Diffusion coefficient of a two-lane exclusion process

Each site of an infinite chain is a rung, with no particle (0), one in the upper (U) or lower (L) lane, or both (2). Strings of adjacent sites change at these rates:
U0 ⇌ 0U: 2 both ways
UL ⇌ 02: 1/2 both ways
20 ⇌ LU: 1/2 both ways
2L ⇌ L2: 1/8 both ways
L0 ⇌ 0L: 1 both ways
LU ⇌ 02: 1/4 both ways
20 ⇌ UL: 1/4 both ways
2U ⇌ U2: 1/16 both ways
U ⇌ L: 1 forward, 4 back
In equilibrium the sites are independent, and 0, U, L, 2 have probabilities 2/9, 4/9, 1/9, 2/9. Particles are conserved, so there is no gap: if nothing else is conserved, hydrodynamics predicts that a wave of small wave number k relaxes at the rate Dk². Bound the Green–Kubo coefficient D.

Bounds are rounded outwards (lower ones down, upper ones up). Percentages come from the printed bounds, and the one after “at least” is rounded down.

The density is 1, and the particle number's variance per site is χ = 4/9. By the Varadhan–Spohn formula, Dχ is the infimum of ΣPc(d + δG)². The sum is over the forward moves, of probability P, rate c and particle displacement d, and δG is the change in any weighted count G of local patterns. G = 0 gives Dχ ≤ (8/81)(2) + (4/81)(1/2) + (4/81)(1/2) + (2/81)(1/8) + (2/81) + (4/81)(1/4) + (4/81)(1/4) + (8/81)(1/16) = 11/36, so D ≤ 11/16.

Upper bounds. Let N count a pattern, with * for any site. Scaling one count optimally removes b²/A, where b = ΣPc·d·δG and A = ΣPc·δG². For G = N(2U) − N(U2), the flux Pc splits by (d, δG), apart from (0, 0), as (0, −1): 56/729, (0, 1): 56/729, (1, −2): 137/13122, (1, −1): 506/6561, (1, 0): 1595/8748, (1, 1): 230/6561, (1, 2): 4/6561. The distinct gains from a pattern of up to 2 sites that contains no 0, alone or less its mirror image:
G | b | A | D ≤
N(UL) | 1/162 | 1309/4374 | 0.6873
N(U2) | 5/162 | 731/4374 | 0.6747
N(LU) − N(UL) | −1/81 | 28/81 | 0.6866
N(2U) − N(U2) | −5/81 | 226/729 | 0.6599
Together, N(2U) − N(U2), N(2L) − N(L2) and N(LU) − N(UL) have A = [[226,−122,−90], [−122,145,96], [−90,96,252]]/729 and b = (−5/81, 0, −1/81). The weights −A⁻¹b = (0.370, 0.267, 0.0659) remove b·A⁻¹b, and give D ≤ 0.6344.

Lower bounds. Take other reversible rates a, of either sign, on the same moves, such that forward minus backward rates in a window equal h(window less its last site) − h(window less its first). Then ΣPa·δG = 0 for every G, and Cauchy–Schwarz gives Dχ ≥ (ΣPad)²/Σ(Pa²/c).
With each rule padded to 2 sites (an odd extra site goes on the right), take a = 5 for U0→0U, 3 for UL→02, 3 for 20→LU, 1 for 2L→L2, 4 for L0→0L, 2 for LU→02, 2 for 20→UL, and otherwise 0. Then h = 5[U] + 4[L] + 5[2], where brackets test a pattern. So Dχ ≥ (10/9)²/(140/27), and D ≥ 15/28.

Optimizing over all patterns, or all such rates, within a window:
sites | independent choices of a | D ≥ | D ≤ | seconds
2 | 4 | 0.5370 | 0.6344 | <0.01
3 | 10 | 0.5600 | 0.6228 | 0.04
4 | 51 | 0.6046 | 0.6203 | 0.9
5 | 192 | 0.6094 | – | 2

So 0.6094 ≤ D ≤ 0.6203, a width of 1.8% of the upper bound. The uncorrelated estimate G = 0 is too high by at least 10%. With the same rates at other densities (a on 4 sites, G on 3):
density | bound from G = 0 | D ≥ | D ≤
49/209 | 1.570 | 1.548 | 1.556
19/35 | 1.222 | 1.153 | 1.176
51/35 | 0.2889 | 0.2564 | 0.2601
369/209 | 0.1378 | 0.1315 | 0.1319